Pairing of 24 active electrons in levels of a periodic 4×6 tight-binding lattice: quasi-spin bounds

The model keeps six levels at ε = 0, 1, 2, 3, 4, 5 (in model units), with room for Ω = 1, 2, 2, 6, 2, 6 time-reversed pairs. All 24 electrons are paired (seniority 0). With p_j pairs in level j, and S₊ = Σ S_j₊ creating a pair in any state,
H = 2 p₂ + 4 p₃ + 6 p₄ + 8 p₅ + 10 p₆ − G S₊S₋, G = 1.5.
Bound the lowest energy E in this sector.

Bounds are rounded outwards (lower ones down, upper ones up), and the terms that go into them to the safe side. Gaps come from the printed numbers, unless stated otherwise.

The levels are quasi-spins 1/2, 1, 1, 3, 1, 3, with S_j₊S_j₋ = p_j(Ω_j − p_j + 1). The Fermi sea p = (1, 2, 2, 6, 1, 0) gives E ≤ 56 − 1.5·(1·1 + 2·1 + 2·1 + 6·1 + 1·2) = 36.5. The total quasi-spin is ≤ 19/2, so its Casimir gives S₊S₋ ≤ 12·8 = 96 and E ≥ 56 − 1.5·96 = −88. The state φ that attains 96 fills each level to 12/19, and has energy (12/19)·124 − 144 ≤ −65.6.

Cauchy–Schwarz. Here the hole ordering S₊S₋ = S₋S₊ + 5 does better. With weights w = 0.055, 0.118, 0.128, 0.28, 0.13, 0.289 of sum 1, S₋S₊ ≤ Σ S_j₋S_j₊/w_j, so H ≥ Σ f_j(p_j) − 7.5 with convex f_j:
f₁ = −(1.5/0.055)(p + 1)(1 − p), increments 27.3
f₂ = 2 p − (1.5/0.118)(p + 1)(2 − p), increments 2.0, 27.4
f₃ = 4 p − (1.5/0.128)(p + 1)(2 − p), increments 4.0, 27.4
f₄ = 6 p − (1.5/0.28)(p + 1)(6 − p), increments −15.4, −4.7, 6.0, 16.7, 27.4, 38.1
f₅ = 8 p − (1.5/0.13)(p + 1)(2 − p), increments 8.0, 31.1
f₆ = 10 p − (1.5/0.289)(p + 1)(6 − p), increments −10.8, −0.4, 10.0, 20.4, 30.8, 41.1
The 12 smallest increments end at 27.3 (next: 27.4) and give p = (1, 1, 1, 4, 1, 4), so E ≥ 0 − 23.43 − 19.44 − 29.58 − 15.08 − 11.91 − 7.5 ≥ −107.0.

Pair vibrations (RPA). Close the lowest five levels, with 13 pairs and energy 64. Let b = S_j₋/√Ω_j above and S_j₊/√Ω_j below. Then b†b is at most the number of excitations and [b, b†] ≤ 1, so Bogoliubov's sum of squares for true bosons, if stable, still bounds H from below. Give the bosons the coupling 0.094, and bound the other 1.406 of G by the Casimir. The modes solve
1/z + 2/(z − 2) + 2/(z − 4) + 6/(z − 6) + 2/(z − 8) + 6/(10 − z) = 1/0.094.
At z = 8.65 the left side is at most 0.116 + 0.301 + 0.431 + 2.265 + 3.077 + 4.445 < 1/0.094, so this chemical potential is stable, and the roots below that are ≤ 0.08, 2.17, 4.17, 6.67 and 8.65. Their shifts from the closed levels give the zero-point energy, and the missing pair counts at the chemical potential, so E ≥ 64 − 8.65 − (0.08 − 0) − (2.17 − 2) − (4.17 − 4) − (6.67 − 6) − (8.65 − 8) − 1.406·96 ≥ −81.4.

Two-level pieces. Write H as a sum of five pieces, each with one step of the spectrum and a share of G, so that E is at least the sum of their minima. With q pairs above level k, a piece is tridiagonal in q, for two quasi-spins that Perron–Frobenius makes maximal.
k | piece | quasi-spins | q | lowest ≥
1 | 2 q − 0.135 S₊S₋ | 1/2, 9 | 11 to 12 | 9.500
2 | 2 q − 0.255 S₊S₋ | 3/2, 8 | 9 to 12 | −4.733
3 | 2 q − 0.33 S₊S₋ | 5/2, 7 | 7 to 12 | −14.545
4 | 2 q − 0.405 S₊S₋ | 11/2, 4 | 1 to 8 | −29.373
5 | 2 q − 0.375 S₊S₋ | 13/2, 3 | 0 to 6 | −29.003
Piece 1 has diagonal (9.985, 12.66) and off-diagonal −0.135·(√84). Shifted by −9.500, its pivots are 0.485, 0.0035 > 0.
Piece 2 has diagonal (−1.125, 1.13, 4.405, 8.7) and off-diagonal −0.255·(√210, √264, √180). Shifted by 4.733, its pivots are 3.61, 2.08, 0.878, 0.10 > 0.
Piece 3 has diagonal (−6.13, −5.12, −2.79, 0.86, 5.83, 12.12) and off-diagonal −0.33·(√280, √432, √450, √352, √180). Shifted by 14.545, its pivots are 8.42, 5.80, 3.65, 1.96, 0.855, 3.8 > 0.
Summing all five, E ≥ −68.16.

Barta. No off-diagonal element of H is positive, so E is at least the least local energy Hψ/ψ of any ψ > 0. With the amplitude Π x_j^p_j on each placement of the 12 pairs, Hψ/ψ = Σ 2ε_j p_j − G[12 + (Σ p_j/x_j)(Σ (Ω_j − p_j) x_j)]. For x = 1, 0.943, 0.885, 0.828, 0.772, 0.715, the five lowest of the 241 fillings p and the highest are
(1, 2, 1, 0, 2, 6): 84 − 1.5·(12 + 15.2332·5.853) ≥ −67.74
(1, 2, 2, 0, 1, 6): 80 − 1.5·(12 + 15.068·5.74) ≥ −67.74
(1, 2, 0, 1, 2, 6): 86 − 1.5·(12 + 15.311·5.91) ≥ −67.74
(1, 0, 0, 3, 2, 6): 94 − 1.5·(12 + 15.6055·6.14) ≥ −67.73
(1, 2, 2, 1, 0, 6): 78 − 1.5·(12 + 14.981·5.684) ≥ −67.73
(0, 0, 2, 6, 2, 2): 80 − 1.5·(12 + 14.8942·5.746) ≥ −66.38
So E ≥ −67.74.

The projected BCS state (S₁₊ + 0.94 S₂₊ + 0.88 S₃₊ + 0.82 S₄₊ + 0.76 S₅₊ + 0.71 S₆₊)¹²|0⟩/12! has a squared norm of about 287, the t¹² coefficient of (1 + t) (1 + 0.8836 t)² (1 + 0.7744 t)² (1 + 0.6724 t)⁶ (1 + 0.5776 t)² (1 + 0.5041 t)⁶. It has ⟨p⟩ ≈ 0.733, 1.41, 1.35, 3.86, 1.21, 3.43 and, from unrounded values, Σ 2ε_j⟨p_j⟩ ≤ 75.3746 and ⟨S₊S₋⟩ ≥ 95.02526, so E ≤ 75.3746 − 1.5·95.02526 ≤ −67.163. Barta's least and greatest local energies Hψ/ψ for a converged ψ > 0 (241 components, 20 ms) give −67.164 ≤ E ≤ −67.163, with ⟨p⟩ ≈ 0.734, 1.41, 1.35, 3.86, 1.22, 3.43. That upper bound is a gain of 103.663 on the sea, which this projected state matches to these digits.

The column G = 1.5 gives the gap from each lower bound above to −67.163, as a share of that gain. The other two use their own gains, and retuned, unrounded bounds.
method | G = 0.375 | G = 1.5 | G = 6 | time
Casimir | 118% | 20% | 4.6% | <1 ms
Cauchy–Schwarz | 49% | 38% | 36% | 70 ms
bosons | 71% | 14% | 3.2% | 0.2 s
two-level pieces | 16% | 0.96% | 0.056% | 0.1 s
Barta | 12% | 0.56% | 0.030% | 40 ms